Proving the ground-state spin of a sawtooth ring of 3 triangles as a site energy varies

The six sites have one orbital each, and the nine bonds are 1–2–3, 1–3, 1–4, 1–5, 2–4, 2–6, 3–5 and 3–6. The Hamiltonian is H = −t Σ hᵢⱼ + U Σ nᵢ↑nᵢ↓, where hᵢⱼ = Σσ (c†ᵢσ cⱼσ + h.c.) hops along a bond. Here t = 1 and U = 4, so energies are in units of t.

Let H(λ) be this Hamiltonian with the energy of sites 4, 5 and 6 raised by λ. E(S) is the finite model's lowest energy with eight electrons and total spin S. Which spin is lowest at each point of 3 ≤ λ ≤ 6?

Lower bounds are rounded down, intervals where the spin is proved are rounded inwards, and those that contain a crossing outwards. Percentages come from the printed intervals.

Values on a grid prove nothing in between, but each E is a minimum of functions linear in λ, and so is concave. It therefore lies above the chord through any two lower bounds, between their points, and below the straight line ⟨H(λ)⟩ of any one trial state, whose slope is that state's occupation of the shifted sites. The lower bounds below come from verified Cholesky factorizations (the numbers of multiplets are 105 for S = 0 and 105 for S = 1; 0.1 s in all), and the lines from the lowest state at each point, rounded upwards.

λ | E(0) ≥ | line above E(0) | E(1) ≥ | line above E(1) | other spins ≥
3 | 13.8305 | 4.3501 + 3.1602λ | 13.9154 | 4.5018 + 3.138λ | 14.8842
3.51 | 15.4143 | 4.7044 + 3.0513λ | 15.4856 | 4.885 + 3.0202λ | 16.5308
4 | 16.8837 | 5.1024 + 2.9454λ | 16.9053 | 5.7035 + 2.8005λ | 18.0916
4.2 | 17.4683 | 5.2859 + 2.9006λ | 17.4599 | 5.9299 + 2.7453λ | 18.7240
4.5 | 18.3281 | 5.5869 + 2.8315λ | 18.2714 | 6.2739 + 2.6662λ | 19.6683
5 | 19.6448 | 6.7905 + 2.5709λ | 19.5743 | 6.8316 + 2.5486λ | 21.2328
6 | 22.1191 | 7.785 + 2.3891λ | 22.0296 | 7.7781 + 2.3753λ | 24.3352

The lines above E(1) from λ = 5 and 6 meet at λ ≈ 5.46163, at a height of 20.7511. The nearest rival chord, under E(0), is at 20.7870 there and clears both ends too, so S = 1 on that whole interval. Between λ = 4 and 4.2, the chord under E(1) minus the line 5.1024 + 2.9454λ above E(0) goes from 0.0213 to −0.01318, which gives S = 0 from 4 up to 4.123. Between λ = 4.2 and 4, the chord under E(0) minus the line 5.9299 + 2.7453λ above E(1) goes from 0.00814 to −0.0274, which gives S = 1 from 4.2 down to 4.155. The points were chosen one at a time, each near the middle of a long stretch that was still open. Using every interval's chords and the lines from its two ends, they decide this much:

point added | proved | share of the range left open
3 and 6 | S = 0 on (3, 3.18); S = 1 on (5.77, 6) | 86%
4 | S = 0 on (3, 3.49) and (3.53, 4.05); S = 1 on (5.64, 6) | 54%
5 | S = 0 on (3, 3.49) and (3.53, 4.07); S = 1 on (4.67, 6) | 21%
4.5 | S = 0 on (3, 3.49) and (3.53, 4.09); S = 1 on (4.25, 6) | 6.7%
4.2 | S = 0 on (3, 3.497) and (3.522, 4.133); S = 1 on (4.155, 6) | 1.6%
3.51 | S = 0 on (3, 4.133); S = 1 on (4.155, 6) | 0.73%

The singlet and the triplet cross somewhere in 4.133 ≤ λ ≤ 4.155. At λ = 4.2 their lines' slopes are 2.9006 and 2.7453, so raising λ favours the triplet.